Is there a complete gap above band 2 of a rectangular lattice with plane group p2gg?

An atom in the infinite continuum has H = −∇² + V with

V = 2 cos x cos y + 2.5 sin x sin 2y.

The coordinates are the phases bᵢ·r of the cell's reciprocal basis, so ∇² = ∂x² + 0.75∂y², with energies in units of ħ²b₁²/2m. Reciprocal vectors G = (h, j) have integer entries, and |G|² = h² + 0.75j². Bound Δ = min E₃(k) − max E₂(k), over the whole Brillouin zone of the primitive cell.

Bounds are rounded outwards (lower ones down, upper ones up), and squared distances are rounded up. Percentages and bounds on Δ come from the printed numbers, unless marked “before rounding” or “by slope”.

Term by term V ≥ −(2×1 + 2.5×1) = −4.5, and subdividing the cell proves V ≥ v = −2.91. Treated as separate oscillators (uncertified), the wells give no gap above band 2, to the digits shown.

well at (in units of π) | per primitive cell | V | curvatures κ | quanta √(2κ) | lowest level
(0.32, 0.78) | 4 | −2.90 | 2.50, 7.30 | 2.24, 3.82 | 0.13

Symmetry and time reversal leave 1/4 of the zone, a quadrilateral with corners Γ = (0, 0), Y = (0, 1/2), X = (1/2, 0) and S = (1/2, 1/2), where |k|² ≤ 7/16. Plane waves up to a cutoff give upper bounds. On the rest H(k) ≥ d(G) = (|G| − |k|max)² − 2.91. If every d exceeds 0.1, subtracting Σ V|G⟩⟨G|V/(d − 0.1) over them (Schur) gives a lower matrix, whose levels below 0.1 are lower bounds at every k. Where a coarse search puts the edges, the two matrices give:

G² up to | waves | least d | E₂ at Γ | E₃ at Γ
3 | 11 | (√4 − 0.661)² − 2.91 ≈ −1.1 | ≤ −0.357, no lower bound | ≤ 0.235, no lower bound
6.75 | 23 | (√7 − 0.661)² − 2.91 ≈ 1.0 | [−0.874, −0.441] | [−0.512, 0.013]
13 | 51 | (√15.75 − 0.661)² − 2.91 ≈ 8.0 | [−0.5643, −0.5606] | [−0.0809, −0.0753]
27 | 95 | (√27.75 − 0.661)² − 2.91 ≈ 18.3 | [−0.562508, −0.562483] | [−0.078225, −0.078203]

With 95 waves, the symmetry points and corners show that Δ ≤ −0.078 + 0.563 = 0.485:

k | levels for V = 0 | lower bands, roughly | E₂ | E₃
Γ | 0, 3/4 (×2) | −0.80 | [−0.563, −0.562] | [−0.079, −0.078]
Y | 3/16 (×2), 19/16 (×4) | −0.70 | [−0.702, −0.701] | [0.047, 0.048]
X | 1/4 (×2), 1 (×4) | −0.68 | [−0.685, −0.684] | [−0.015, −0.014]
S | 7/16 (×4) | −0.68 | [−0.677, −0.676] | [−0.048, −0.047]

In between, use that H(k) − |k|² is affine in k. Cut the domain into six cells and freeze the two lowest states of each centre. Their top Ritz value is at least E₂ and convex in k, so the corners prove E₂ ≤ −0.511:

corners | top Ritz value there
Γ, (0, 1/4), (1/4, 1/4) | −0.513, −0.591, −0.587
Γ, (1/4, 0), (1/4, 1/4) | −0.511, −0.576, −0.589
(0, 1/4), Y, (1/4, 1/4) | −0.598, −0.671, −0.580
(1/4, 0), X, (1/4, 1/4) | −0.583, −0.641, −0.579
(1/4, 1/4), Y, S | −0.603, −0.625, −0.589
(1/4, 1/4), X, S | −0.590, −0.612, −0.605

For E₃, cut the domain afresh, and in each cell add to the lower matrix a large multiple of the projector on the centre's two lowest states. That has rank two, so the least eigenvalue μ is still at most E₃. For any point c, μ − |k − c|² is concave in k, so its least value at the corners bounds the whole cell. With rounded entries this gives E₃ ≥ −0.133:

corners | μ there | c | squared distance to c | least difference
Γ, (0, 1/4), (1/4, 1/4) | −0.107, −0.039, −0.052 | (0.06, 0.06) | 0.007, 0.031, 0.064 | −0.116
Γ, (1/4, 0), (1/4, 1/4) | −0.091, −0.070, −0.060 | (0.09, 0.09) | 0.015, 0.032, 0.045 | −0.106
(0, 1/4), Y, (1/4, 1/4) | −0.036, 0.029, −0.069 | (0.19, 0.25) | 0.037, 0.083, 0.004 | −0.073
(1/4, 0), X, (1/4, 1/4) | −0.067, −0.044, −0.075 | (0.33, 0.15) | 0.024, 0.046, 0.014 | −0.091
(1/4, 1/4), Y, S | −0.058, 0.002, −0.113 | (0.36, 0.5) | 0.059, 0.130, 0.020 | −0.133
(1/4, 1/4), X, S | −0.061, −0.056, −0.096 | (0.5, 0.3) | 0.065, 0.068, 0.030 | −0.126

Conversely, E₂ ≥ −0.562508 at Γ and E₃ ≤ −0.078203 there too, so Δ ≤ 0.484305. The slack is the distance to that, as a share of its size. Now bisect the worst cell repeatedly, each half keeping its parent's bound if that is better. Here the corner values and distances aren't rounded. For comparison, the last column uses only that √(E + 2.91) has slope at most 1 in k, with at least as many cells.

cells | max E₂ ≤ | min E₃ ≥ | Δ ≥ | slack | time | Δ ≥, by slope
2 + 2 | −0.395 | −0.269 | 0.126 | 74% | 16 ms | −1.743
6 + 6 | −0.511 | −0.131 | 0.380 | 22% | 65 ms | −0.920
24 + 24 | −0.56237 | −0.07875 | 0.48362 | 0.14% | 0.3 s | −0.187
100 + 100 | −0.562483 | −0.078225 | 0.484258 | 0.0097% | 1.2 s | 0.201

So 0.484258 ≤ Δ ≤ 0.484305, and the gap is complete. Before rounding, the cutoff's uncertainty in the two levels behind the upper bound makes up nearly all of this interval. Discarding the cells whose bounds rule them out puts the maximum within 0.016 of Γ and the minimum within 0.016 of Γ, up to symmetry.

The same proof at other depths gives:

V scaled by | max E₂ | min E₃ | Δ
0.25 | [0.549, 0.550] | [0.502, 0.504] | [−0.048, −0.045]
0.5 | [0.215, 0.216] | [0.437, 0.439] | [0.221, 0.224]
0.75 | [−0.160, −0.159] | [0.243, 0.246] | [0.402, 0.406]
1 | [−0.562508, −0.562483] | [−0.078225, −0.078203] | [0.484258, 0.484305]

The gap opens between 0.25 and 0.5 times this depth.